Consistent marginals for the spin-1 XXZ chain with single-ion anisotropy and biquadratic exchange

Each site n ∈ ℤ has a spin Sₙ of length 1 (ħ = 1), and

H = Σₙ [SˣₙSˣₙ₊₁ + SʸₙSʸₙ₊₁ + 2 SᶻₙSᶻₙ₊₁ + (Sᶻₙ)² + 0.2 (Sₙ·Sₙ₊₁)²].

Bound the ground-state energy per site, e, by requiring a cluster's density matrix to look translation invariant.

Gaps and percentages come from the printed, rounded numbers, unless stated otherwise.

On S₁S₂S₃, sharing each term equally among its copies gives

K = (1/2) (Sˣ₁Sˣ₂ + Sʸ₁Sʸ₂ + Sˣ₂Sˣ₃ + Sʸ₂Sʸ₃) + Sᶻ₁Sᶻ₂ + Sᶻ₂Sᶻ₃ + (1/3) [(Sᶻ₁)² + (Sᶻ₂)² + (Sᶻ₃)²] + (1/10) [(S₁·S₂)² + (S₂·S₃)²],

whose translates add up to H. The sectors of K begin at −0.780 for total Sᶻ = 0 (7 states), −0.8780003 for ±1 (6), 0.501 for ±2 (3) and 3.2 for ±3 (1). So e ≥ −0.87801 (bounds are verified and rounded outwards). Averaged over translations, the true state has the same reduced density matrix (marginal) on S₁S₂ and S₂S₃, and minimizing ⟨K⟩ under that condition raises the bound to −0.8675. To see what matters, each row below requires one more operator to have the same mean on all its copies in the cluster. Each was picked for its gain and simplicity, from up to 13 tried at that step.

operator | copies' means in the previous optimal density matrix | e ≥ | part of the full gain so far
(Sᶻₙ)² | 0.858, 0.811, 0.858 | −0.8675 | 100%

The multipliers of these conditions add terms that cancel between translates. Rounded, they give the certificate

K′ = 0.5 (Sˣ₁Sˣ₂ + Sʸ₁Sʸ₂) + 0.5 (Sˣ₂Sˣ₃ + Sʸ₂Sʸ₃) + Sᶻ₁Sᶻ₂ + Sᶻ₂Sᶻ₃ + 0.5 (Sᶻ₁)² + 0.5 (Sᶻ₃)² + 0.1 (S₁·S₂)² + 0.1 (S₂·S₃)².

On |1, 1, −1⟩, |1, 0, 0⟩, |1, −1, 1⟩, |0, 1, 0⟩, |0, 0, 1⟩, |−1, 1, 1⟩ the matrix is [[1.3, 0.4, 0.1, 0, 0, 0], [0.4, 0.8, 0.4, 0.5, 0, 0], [0.1, 0.4, −0.6, 0, 0.4, 0.1], [0, 0.5, 0, 0.2, 0.5, 0], [0, 0, 0.4, 0.5, 0.8, 0.4], [0, 0, 0.1, 0, 0.4, 1.3]]. The sectors of K′ begin at −0.854 for total Sᶻ = 0, −0.86785 for ±1, 0.7 for ±2 and 3.2 for ±3. So e ≥ −0.8679. The last row's −0.8675 uses the multipliers before rounding, in a separate certificate.

On S₁…S₄, equal shares give −0.8782, and equal marginals on S₁S₂S₃ and S₂S₃S₄ give −0.85521.

operator | copies' means in the previous optimal density matrix | e ≥ | part of the full gain so far | lost if only this row is dropped (from unrounded values)
SˣₙSˣₙ₊₁ + SʸₙSʸₙ₊₁ | −0.88, −0.61, −0.88 | −0.8585 | 86% | under 0.1%
SᶻₙSᶻₙ₊₁ | −0.729, −0.700, −0.729 | −0.8557 | 98% | 4%
(Sᶻₙ)² | 0.786, 0.789, 0.789, 0.786 | −0.85521 | 100% | 2%

Rounded, the multipliers of these conditions give

K″ = 0.32 (Sˣ₁Sˣ₂ + Sʸ₁Sʸ₂) + 0.36 (Sˣ₂Sˣ₃ + Sʸ₂Sʸ₃) + 0.32 (Sˣ₃Sˣ₄ + Sʸ₃Sʸ₄) + 0.38 Sᶻ₁Sᶻ₂ + 1.24 Sᶻ₂Sᶻ₃ + 0.38 Sᶻ₃Sᶻ₄ + 0.08 (Sᶻ₁)² + 0.42 (Sᶻ₂)² + 0.42 (Sᶻ₃)² + 0.08 (Sᶻ₄)² + 0.06 (S₁·S₂)² + 0.08 (S₂·S₃)² + 0.06 (S₃·S₄)².

The lowest sectors of K″ begin at −0.8556 for total Sᶻ = 0, −0.759 for ±1 and −0.278 for ±2. So e ≥ −0.8556. The last row's −0.85521 uses the multipliers before rounding, in a separate certificate.

Matrix-product states of bond dimension χ give e ≤ −0.795 (χ = 2), −0.798 (χ = 4) and −0.799 (χ = 8 to 32). The best product state found has −0.600, so the correlation energy is about 0.199. The table's three lower bounds impose no condition, equal means for the terms of H, and equal marginals. The gap from the third to −0.799 is given relative to the correlation energy.

cluster | states | no condition | terms of H | marginals | gap | time
S₁S₂ | 9 | −1.2 | −1.2 | −1.2 | 202% | 0.2 s
S₁S₂S₃ | 27 | −0.87801 | −0.8675 | −0.8675 | 34% | 0.06 s
S₁…S₄ | 81 | −0.8782 | −0.85521 | −0.85521 | 28% | 0.07 s
S₁…S₅ | 243 | −0.844 | −0.822 | −0.821 | 11% | 0.2 s

Hence −0.821 ≤ e ≤ −0.799. The lower bound comes from the marginals on S₁…S₅, by a separate certificate that is not printed. On S₁…S₅, operators outside H close 4% of the gap left at −0.822.

uncertified mean | optimum on 3 spins | on 5 | trial state
SˣₙSˣₙ₊₁ + SʸₙSʸₙ₊₁ | −0.686 | −0.624 | −0.548
SᶻₙSᶻₙ₊₁ | −0.742 | −0.746 | −0.785
(Sᶻₙ)² | 0.828 | 0.834 | 0.860
(Sₙ·Sₙ₊₁)² | 2.372 | 2.306 | 2.286

The optimum has entropy 1.06 bits on S₁S₂S₃ but 1.66 on S₁S₂, a drop that no translation-invariant state can have. On S₁…S₅ the drop is 0.65 bits.

With coefficient g on O = (Sₙ·Sₙ₊₁)², equal marginals within S₁…S₅ and freshly optimized trial states with χ ≤ 16 give:

g | e ≥ | e ≤ | product state | gap | ⟨O⟩ at the optimum | in the trial state
0.1 | −1.055 | −1.030 | −0.800 | 11% | 2.381 | 2.337
0.2 | −0.821 | −0.799 | −0.600 | 11% | 2.306 | 2.286
0.3 | −0.593 | −0.573 | −0.400 | 12% | 2.248 | 2.228
0.4 | −0.372 | −0.354 | −0.200 | 12% | 2.179 | 2.154
0.6 | 0.0436 | 0.0501 | 0.2000 | 4.3% | 1.862 | 1.879